C⁴⁺ with a screening length of 1: a lower bound from the local energy, built term by term

Electrons 1 and 2 move around a fixed nucleus of charge 6. Their distances from it are a and b, and from each other u, and ∇ acts on the coordinates of both. A plasma screens each interaction over a length of 1. E is the ground-state energy. In atomic units
  H = −∇²/2 + V, with V = −6 exp(−a)/a − 6 exp(−b)/b + exp(−u)/u.
A large variational calculation gives E ≈ −22.6791 (computed). The task is to prove a lower bound without a basis set.

For x ≥ 0, 1 − 2x/(2 + x) ≤ exp(−x) ≤ 1 − 12x/(12 + 6x + x²). So for lower bounds V may be replaced by the smaller, rational
  V = −6/a − 6/b + 1/u + 72/(12 + 6a + a²) + 72/(12 + 6b + b²) − 2/(2 + u).
The configurations are |a − b| ≤ u ≤ a + b. The cosines of the triangle's angles at 1, 2 and the nucleus are c₁ = (a² + u² − b²)/(2au), c₂ = (b² + u² − a²)/(2bu) and c = (a² + b² − u²)/(2ab). The lowest state is unique and has no nodes, so it is a function of a, b and u that is symmetric in a and b. With Δ = ∇²,
  |∇a|² = 1, |∇b|² = 1, |∇u|² = 2, ∇a·∇b = 0, ∇a·∇u = c₁, ∇b·∇u = c₂, Δa = 2/a, Δb = 2/b, Δu = 4/u.

The local energy of φ = exp(−S) is
  W = Hφ/φ = V + ΔS/2 − |∇S|²/2.
For any state ψ of this form, integration by parts gives ⟨ψ|H − W|ψ⟩ = ∫|∇ψ − ψ∇φ/φ|²/2 ≥ 0, so E ≥ inf W (Barta's inequality). Here S must be finite inside the region. It may have cusps, but no kink across a surface, which would add a delta function to W. W is concave in the coefficients of S, so optimizing them is a convex problem with one constraint for each configuration, and only a few constraints are active. Adding a multiple of f to S changes W at the rate Δf/2 − ∇S·∇f. It can raise the best bound by at most its coefficient times the sum of these rates, weighted by the active constraints' Lagrange multipliers. Limits are for ε → 0⁺. Where W diverges, the constraint is that its leading coefficient is not negative, and the rates are those of that coefficient. The rates use the printed coefficients. Multipliers and optimized values are only computed. The multipliers add up to 1, apart from those where W diverges, and negligible ones are left out. “Proved” means that W ≥ the bound, with its denominators cleared, was verified rigorously for all configurations by Bernstein subdivision. Proved bounds are rounded down, and the gaps and their percentages come from the bounds and E as printed.

Start with S = α(a + b) + βu, for which
  W = (α − 6)/a + (α − 6)/b + (2β + 1)/u − α² − β² − αβc₁ − αβc₂ + 72/(12 + 6a + a²) + 72/(12 + 6b + b²) − 2/(2 + u).
With β = 0 and α = 6, E ≥ −36.1 is proved, which leaves a gap of 13 to the computed E.
At the optimum, the active constraints are:
  (1) a = 1002, b = 1002, u = 4 (0° apart as seen from the nucleus): multiplier 0.97
  (2) a = 500, b = 500, u = 1000 (in line on opposite sides of the nucleus): multiplier 0.03
  (3) a = 0.2 + ε, b = ε, u = 0.2 (electron 2 at the nucleus, in line on the same side of the nucleus): εW → α − 6, multiplier 12
Constraint (1) lies on a = b, where
  W = −β²(4b² − u²)/(4b²) + 2(α − 6)/b + (2β + 1)/u + 144/(12 + 6b + b²) − 2/(2 + u) − (α + 0.5βu/b)².

Each new term comes from a scan of simple ones, with constants sized from the variational wave function. Every candidate in turn is added, with all the coefficients roughly optimized, and one is picked by how much of the gap it closes, with a penalty for a long Δf. The other candidates shown are sampled afterwards, favouring those that gain, but leaving out any that beat it or nearly tie. Pairs of the candidates shown are tried too, though some may be skipped. A pair is kept only if it looks clearly better than those tried that include the term picked and have no tiny coefficient. The search also tries dropping a term that it added earlier, or changing any constant in it. These tries are reported only when they are adopted.

Round 1. About 110 candidates are tried for a term γf, including these:
  f = ln(0.5 + a² + b² + u²), Δf = 16(3 + 5a² + 5b² + 2u²)/(1 + 2a² + 2b² + 2u²)².
  f = ln(1 + a² + b² + u²), Δf = 4(6 + 5a² + 5b² + 2u²)/(1 + a² + b² + u²)².
  f = ln(1 + a) + ln(1 + b), Δf = 2/(a(1 + a)) − 1/(1 + a)² + 2/(b(1 + b)) − 1/(1 + b)².
  f = ln(0.1 + a) + ln(0.1 + b), Δf = 2/(a(0.1 + a)) − 1/(0.1 + a)² + 2/(b(0.1 + b)) − 1/(0.1 + b)².
With all the coefficients optimized again:
  f | rates at (1), (2), (3) | weighted sum | best γ | bound
  ln(0.5 + a² + b² + u²) | −0.012, −0.024, 0 | −0.012 | no gain (meaning under about 1% of what is left to gain)
  ln(1 + a² + b² + u²) | −0.012, −0.024, 0 | −0.012 | no gain
  ln(1 + a) + ln(1 + b) | −0.012, −0.024, 1 | 12 | 2.0 | −23.9
  ln(0.1 + a) + ln(0.1 + b) | −0.012, −0.024, 10 | 120 | 0.31 | −26.7
Keep ln(1 + a) + ln(1 + b), so that S = α(a + b) + βu + γ(ln(1 + a) + ln(1 + b)).
With γ = 2, β = −0.08 and α = 4.1, E ≥ −23.93 is proved, which leaves a gap of 1.3.
At the optimum, the active constraints are:
  (1) a = 0.595, b = 0.094, u = 0.501 (in line on the same side of the nucleus): multiplier 0.58
  (2) a = 0.2, b = 0.2, u = 0.4 (in line on opposite sides of the nucleus): multiplier 0.42
Constraint (1) lies on a = b + ℓ, u = ℓ for some ℓ, where
  W = (α − 6)/b + (2β + 1)/ℓ + γ/(b(1 + b)) − γ/(2(1 + b)²) + γ/((1 + b + ℓ)(b + ℓ)) − γ/(2(1 + b + ℓ)²) + 72/(12 + 6b + 6ℓ + b² + 2bℓ + ℓ²) + 72/(12 + 6b + b²) − 2/(2 + ℓ) + (α − 6)/(b + ℓ) − (α + β + γ/(1 + b + ℓ))²/2 − (α − β + γ/(1 + b))²/2.

Round 2. About 110 candidates are tried for a term δf, including these:
  f = (a − b)²/(1 + u), Δf = 4(a − b)/(a(1 + u)) − 4(a − b)/(b(1 + u)) + 4/(1 + u) − 4(a − b)²/(u(1 + u)²) + 4(a − b)(c₂ − c₁)/(1 + u)² + 4(a − b)²/(1 + u)³.
  f = abu/(3 + a + b + u)³.
  f = (a − u)²/(0.5 + a + u)³ + (b − u)²/(0.5 + b + u)³.
  f = (a − u)²/(0.2 + a + u)³ + (b − u)²/(0.2 + b + u)³.
  f = (a − b)²/(0.1 + u), Δf = 4(a − b)/(a(0.1 + u)) − 4(a − b)/(b(0.1 + u)) + 4/(0.1 + u) − 4(a − b)²/(u(0.1 + u)²) + 4(a − b)(c₂ − c₁)/(0.1 + u)² + 4(a − b)²/(0.1 + u)³.
  f = ln(0.2 + (a − b)²), Δf = 4(a − b)/(a(0.2 + (a − b)²)) − 4(a − b)/(b(0.2 + (a − b)²)) + 4/(0.2 + (a − b)²) − 8(a − b)²/(0.2 + (a − b)²)².
  f = au/(a + u) + bu/(b + u).
With all the coefficients optimized again:
  f | rates at (1), (2) | weighted sum | best δ | bound
  (a − b)²/(1 + u) | −5.4, 1.4 | −2.5 | −0.27 | −23.44
  abu/(3 + a + b + u)³ | 0.010, −0.0035 | 0.0043 | 48 | −23.77
  (a − u)²/(0.5 + a + u)³ + (b − u)²/(0.5 + b + u)³ | −0.46, −0.91 | −0.65 | −0.087 | −23.86
  (a − u)²/(0.2 + a + u)³ + (b − u)²/(0.2 + b + u)³ | −4.5, 0.62 | −2.3 | −0.028 | −23.86
  (a − b)²/(0.1 + u) | −17, 4 | −8.2 | −0.092 | −23.35
  ln(0.2 + (a − b)²) | −19, 10 | −6.8 | −0.048 | −23.68
  au/(a + u) + bu/(b + u) | 2.04, −2.77 | 0.020 | no gain
Keep (a − b)²/(0.1 + u), so that S = α(a + b) + βu + γ(ln(1 + a) + ln(1 + b)) + δ(a − b)²/(0.1 + u).
With δ = −0.09, γ = 1.4, β = −0.18 and α = 4.6, E ≥ −23.37 is proved, which leaves a gap of 0.69.
At the optimum, the active constraints are:
  (1) a = 0.178, b = 0.178, u = 0.286 (107° apart as seen from the nucleus): multiplier 0.67
  (2) a = 0.76, b = 0.15, u = 0.61 (in line on the same side of the nucleus): multiplier 0.28
  (3) a = 6.89, b = 0.19, u = 6.7 (in line on the same side of the nucleus): multiplier 0.05
  (4) a = ε + ε², b = ε², u = ε (both at the nucleus, in line on the same side of the nucleus): ε²W → α + γ − 6, multiplier 1.2

Round 3. About 110 candidates are tried for a term ηf, including these:
  f = (a − b)²/(0.5 + a + b)³, Δf = 4(a − b)/(a(0.5 + a + b)³) − 4(a − b)/(b(0.5 + a + b)³) + 4/(0.5 + a + b)³ − 6(a − b)²/(a(0.5 + a + b)⁴) − 6(a − b)²/(b(0.5 + a + b)⁴) + 24(a − b)²/(0.5 + a + b)⁵.
  f = u²/(0.5 + u), Δf = 12/(0.5 + u) − 12u/(0.5 + u)² + 4u²/(0.5 + u)³.
  f = ln(1 + a² + u²) + ln(1 + b² + u²), Δf = 18/(1 + a² + u²) − 4a²/(1 + a² + u²)² − 8u²/(1 + a² + u²)² − 8auc₁/(1 + a² + u²)² + 18/(1 + b² + u²) − 4b²/(1 + b² + u²)² − 8u²/(1 + b² + u²)² − 8buc₂/(1 + b² + u²)².
  f = u²/(0.1 + u), Δf = 12/(0.1 + u) − 12u/(0.1 + u)² + 4u²/(0.1 + u)³.
With all the coefficients optimized again:
  f | rates at (1), (2), (3), (4) | weighted sum | best η | bound
  (a − b)²/(0.5 + a + b)³ | 3.2, 0.52, 0.13, 0 | 2.3 | 0.099 | −23.23
  u²/(0.5 + u) | −0.13, 3.7, 1.8, 0 | 1.0 | 0.42 | −23.03
  ln(1 + a² + u²) + ln(1 + b² + u²) | 2.5, 5.4, 0.11, 0 | 3.2 | 0.14 | −23.04
  u²/(0.1 + u) | −1.5, 4.2, 1.8, 0 | 0.26 | 0.33 | −23.27
Keep u²/(0.5 + u), so that S = α(a + b) + βu + γ(ln(1 + a) + ln(1 + b)) + δ(a − b)²/(0.1 + u) + ηu²/(0.5 + u).
With η = 0.42, δ = −0.097, γ = 1.53, β = −0.474 and α = 4.47, E ≥ −23.05 is proved, which leaves a gap of 0.37.
At the optimum, the active constraints are:
  (1) a = 0.429, b = 0.14, u = 0.434 (83° apart as seen from the nucleus): multiplier 0.91
  (2) a = 0.104, b = 0.104, u = 0.066 (37° apart as seen from the nucleus): multiplier 0.06
  (3) a = 0.21, b = 0.21, u = 0.42 (in line on opposite sides of the nucleus): multiplier 0.03
  (4) a = ε + ε², b = ε², u = ε (both at the nucleus, in line on the same side of the nucleus): ε²W → α + γ − 6, multiplier 1.2
Constraint (3) lies on a = 0.5u, b = 0.5u, where
  W = (4α + 2β − 23)/u + 4γ/(u(1 + 0.5u)) − γ/(1 + 0.5u)² + 2δ/(0.1 + u) + 6η/(0.5 + u) − 6ηu/(0.5 + u)² + 2ηu²/(0.5 + u)³ + 144/(12 + 3u + 0.25u²) − 2/(2 + u) − (α + β + γ/(1 + 0.5u) + 2ηu/(0.5 + u) − ηu²/(0.5 + u)²)².

Round 4. About 110 candidates are tried for a term ζf, including these:
  f = (a − b)²/(0.2 + a + b)², Δf = 4(a − b)/(a(0.2 + a + b)²) − 4(a − b)/(b(0.2 + a + b)²) + 4/(0.2 + a + b)² − 4(a − b)²/(a(0.2 + a + b)³) − 4(a − b)²/(b(0.2 + a + b)³) + 12(a − b)²/(0.2 + a + b)⁴.
  f = au/(0.5 + a + u) + bu/(0.5 + b + u).
  f = u²/(2 + a + b)², Δf = 12/(2 + a + b)² − 4u²/(a(2 + a + b)³) − 4u²/(b(2 + a + b)³) − 8u(c₁ + c₂)/(2 + a + b)³ + 12u²/(2 + a + b)⁴.
  f = au/(0.2 + a + u) + bu/(0.2 + b + u).
  f = ab/(a + b + u), Δf = 2a/(b(a + b + u)) + 2b/(a(a + b + u)) − 2a(2 + c₂)/(a + b + u)² − 4ab/(u(a + b + u)²) − 2b(2 + c₁)/(a + b + u)² + 4ab(2 + c₁ + c₂)/(a + b + u)³.
  f = (a − b)²/(0.5 + a + b)³.
With all the coefficients optimized again:
  f | rates at (1), (2), (3), (4) | weighted sum | best ζ | bound
  (a − b)²/(0.2 + a + b)² | 1.3, 12, 5.2, 0 | 2.1 | 0.043 | −22.95
  au/(0.5 + a + u) + bu/(0.5 + b + u) | −1.1, 8.0, −1.9, 0 | −0.58 | −0.017 | −23.02
  u²/(2 + a + b)² | 0.064, 1.1, −0.74, 0 | 0.10 | 0.33 | −23.00
  au/(0.2 + a + u) + bu/(0.2 + b + u) | −1.5, 12, −2.5, 0 | −0.72 | −0.021 | −23.01
  ab/(a + b + u) | −0.098, −3.0, −0.50, 0.5 | 0.32 | 0.058 | −23.01
  (a − b)²/(0.5 + a + b)³ | 0.69, 5.6, 2.6, 0 | 1.0 | 0.11 | −22.94
Keep (a − b)²/(0.5 + a + b)³, so that S = α(a + b) + βu + γ(ln(1 + a) + ln(1 + b)) + δ(a − b)²/(0.1 + u) + ηu²/(0.5 + u) + ζ(a − b)²/(0.5 + a + b)³.
With ζ = 0.11, η = 0.39, δ = −0.13, γ = 1.53, β = −0.466 and α = 4.481, E ≥ −22.95 is proved, which leaves a gap of 0.27.

So far, S = 4.481(a + b) − 0.466u + 1.53(ln(1 + a) + ln(1 + b)) − 0.13(a − b)²/(0.1 + u) + 0.39u²/(0.5 + u) + 0.11(a − b)²/(0.5 + a + b)³
gives E ≥ −22.95. The gap is 2.0% of the first one. Optimized, all the terms give −22.94, and leaving out one that was added earlier would give:
  without ln(1 + a) + ln(1 + b): −36.1
  without (a − b)²/(0.1 + u): −23.52
  without u²/(0.5 + u): −23.23

The search went further. Those steps are left out, as each gained little or was not proved, but they did lead to a better bound. The best one proved is E ≥ −22.89, which leaves a gap of 0.21, and comes from
  S = 4.533(a + b) − 0.436u + 1.58(ln(1 + a) + ln(1 + b)) − 0.1(a − b)²/(0.1 + u) + 0.28u²/(0.5 + u) + 0.14(a − b)²/(0.5 + a + b)³ − 0.03 ln(0.05 + a² + b²) + 0.4u²/(2 + a + b)².